Lehmann's bounds on three ¹Σ⁺ levels of BHe⁵⁺ at R = 0.5 bohr

Two electrons move in the continuum around fixed nuclei: B and He are a distance R apart, where R = 0.5. In atomic units Ĥ = h₁ + h₂ + 1/r₁₂, with h = −∇²/2 − 5/r_B − 2/r_He. Energies omit the nuclear repulsion, 10/0.5 = 20. The point group is C∞v, of whose rotations about the z axis only multiples of 45° are used to sort the states. In the sector ¹Σ⁺ (totally symmetric), the levels are E₀ ≤ E₁ ≤ …, with each multiplet counted once. Enclose the lowest few together.

Energy bounds are rounded outwards (lower ones and ρ down, upper ones up), and certified gaps are rounded up. Heights above E₀ and their percentages come from the printed bounds.

The states of h below −2.1 are counted by the eigenvalues above 1 of its Birman–Schwinger kernel. Expanding that in 1300 Sturmians, with a bound on the rest, shows that eigenvalue number 15 is at most 0.881, so there are only 14: 6×σ + 3×π + δ. Gaussian orbitals |i⟩ approximate those, and 5×σ + 3×π + δ more, marked °, allow for correlation. Bounds on their residuals prove h ≥ Σ eᵢ|i⟩⟨i| − 2.1(1 − P), where P projects on all 27. These are the main ones used below, with their radius about the centre of charge, their mean inverse distance from each kind of centre (which shows where they sit) and their e:

orbital | √⟨r²⟩ | ⟨1/r_B⟩ | ⟨1/r_He⟩ | e
1σ | 0.354 | 4.97 | 2.19 | −16.618
2σ | 0.699 | 1.94 | 2.64 | −7.221
3σ | 1.13 | 1.41 | 0.99 | −4.930
4σ | 1.8 | 0.81 | 0.95 | −2.971
5σ | 1.5 | 0.83 | 0.86 | −2.823
6σ | 2.4 | 0.67 | 0.53 | −2.345
7σ° | 1.5 | 1.23 | 1.94 | −1.038

Without repulsion a configuration has its bare energy, the sum of its e. A state with an electron outside P is only known to lie above −16.618 − 2.1 = −18.718, a ceiling on every bound from these orbitals. Bazley's projection restores part of the repulsion: by Cauchy–Schwarz, 1/r₁₂ is at least the operator that is (Q r₁₂ Q)⁻¹ on a set Q of configurations and 0 elsewhere, so that replacement lowers every level.

Alone in Q, a configuration is lifted by 1/⟨r₁₂⟩, which is less than its true ⟨1/r₁₂⟩, while the others stay at their bare energies. The lowest few are:

sector | configuration | bare | ⟨r₁₂⟩ | bare + 1/⟨r₁₂⟩ | ⟨1/r₁₂⟩
¹Σ⁺ | (1σ)² | −16.618 − 16.618 = −33.236 | 0.4328 | −30.93 | 3.13
¹Σ⁺ | 1σ 2σ | −16.618 − 7.221 = −23.839 | 0.6944 | −22.40 | 2.00
¹Σ⁺ | 1σ 3σ | −16.618 − 4.930 = −21.548 | 1.059 | −20.60 | 1.32
¹Σ⁺ | 1σ 4σ | −16.618 − 2.971 = −19.589 | 1.713 | −19.01 | 0.803
¹Σ⁺ | 1σ 5σ | −16.618 − 2.823 = −19.441 | 1.477 | −18.76 | 0.835
¹Σ⁺ | 1σ 6σ | −16.618 − 2.345 = −18.963 | 2.211 | −18.51 | 0.639
¹Σ⁺ | 1σ 7σ° | −16.618 − 1.038 = −17.656 | 1.369 | −16.93 | 1.24

That projection supplies a ρ ≤ Eₙ. Take the lowest n Ritz functions ψ of K correlated Gaussians, with upper bounds λ and residuals r = (Ĥ − λ)ψ. If their matrix of (Ĥ − x)(Ĥ − ρ) has k negative eigenvalues, then at least k levels lie between x and ρ, so Eₙ₋ₖ > x. That is Lehmann's bound. Even with half its kinetic energy, h is certified to stay above −30. So with T the electrons' kinetic energy and any s > 0, Ĥ + c ≥ (T + s)/2 for c = 60 + s/2. Dividing the product by Ĥ + c gives a weighted bound, in which (ρ + c)μ takes the place of ‖r‖² when x is near λ, for a certified μ ≥ 2⟨r|(T + s)⁻¹|r⟩. For comparison, "one by one" estimates the gap from applying that to single functions from the top down, each taking as its ρ the better of the result for the level above and Bazley's bound on it.

¹Σ⁺ has 11·12/2 (σ⊗σ) + 6·7/2 (π⊗π) + 2·3/2 (δ⊗δ) = 90 configurations. With Q made from the lowest orbitals:

orbitals | size of Q | E₀ ≥ | E₁ ≥ | E₂ ≥ | E₃ ≥
1 | 1 | −30.926 | −23.839 | −21.548 | −19.589
2 | 3 | −30.877 | −22.360 | −21.548 | −19.589
4 | 4 | −30.867 | −22.358 | −21.548 | −19.589
5 | 7 | −30.814 | −22.356 | −20.554 | −19.589
7 | 16 | −30.803 | −22.300 | −20.551 | −18.967
14 | 28 | −30.785 | −22.296 | −20.512 | −18.966
20 | 52 | −30.709 | −22.197 | −20.452 | −18.900
27 | 90 | −30.428 | −22.061 | −20.359 | −18.857

Take n = 3, ρ = −18.857, s = 20 and c = 70. In brackets is each Ritz value's gap to its weighted lower bound, with both rounded outwards:

K | λ₀ | λ₁ | λ₂ | seconds
12 | −30.134 (1.262) | −21.698 (8.174) | −20.130 (7.872) | 0.6
24 | −30.218 (0.284) | −21.908 (1.940) | −20.286 (2.339) | 1.3
48 | −30.240 (0.044) | −21.961 (0.232) | −20.314 (0.492) | 2.6
96 | −30.2437 (0.0041) | −21.966 (0.028) | −20.320 (0.045) | 6.8
192 | −30.24405 (0.00042) | −21.9671 (0.0032) | −20.3208 (0.0035) | 22
384 | −30.244083 (0.000034) | −21.96719 (0.00033) | −20.32086 (0.00042) | 83

At K = 384, the certified gaps compare with the estimates from the matrix's diagonal alone:

level | ‖r‖²/(ρ − λ) | unweighted gap | μ(ρ + c)/(ρ − λ) | weighted gap | one by one
E₀ | 3.35/11.387083 ≈ 0.29 | 0.30 | 7.29×10⁻⁶·51.143/11.387083 ≈ 3.3×10⁻⁵ | 0.000034 | 4.2×10⁻⁵
E₁ | 2.80/3.11019 ≈ 0.90 | 0.95 | 1.94×10⁻⁵·51.143/3.11019 ≈ 0.00032 | 0.00033 | 0.00059
E₂ | 3.76/1.46386 ≈ 2.6 | 2.6 | 1.17×10⁻⁵·51.143/1.46386 ≈ 0.00041 | 0.00042 | 0.00041

level | leading configurations (uncertified) | best enclosure | height above E₀
E₀ | (1σ)² 99% | [−30.244117, −30.244083] | —
E₁ | 1σ 2σ 97% | [−21.96752, −21.96719] | [8.276563, 8.276927] (±0.0022%)
E₂ | 1σ 3σ 96% | [−20.32128, −20.32086] | [9.922803, 9.923257] (±0.0023%)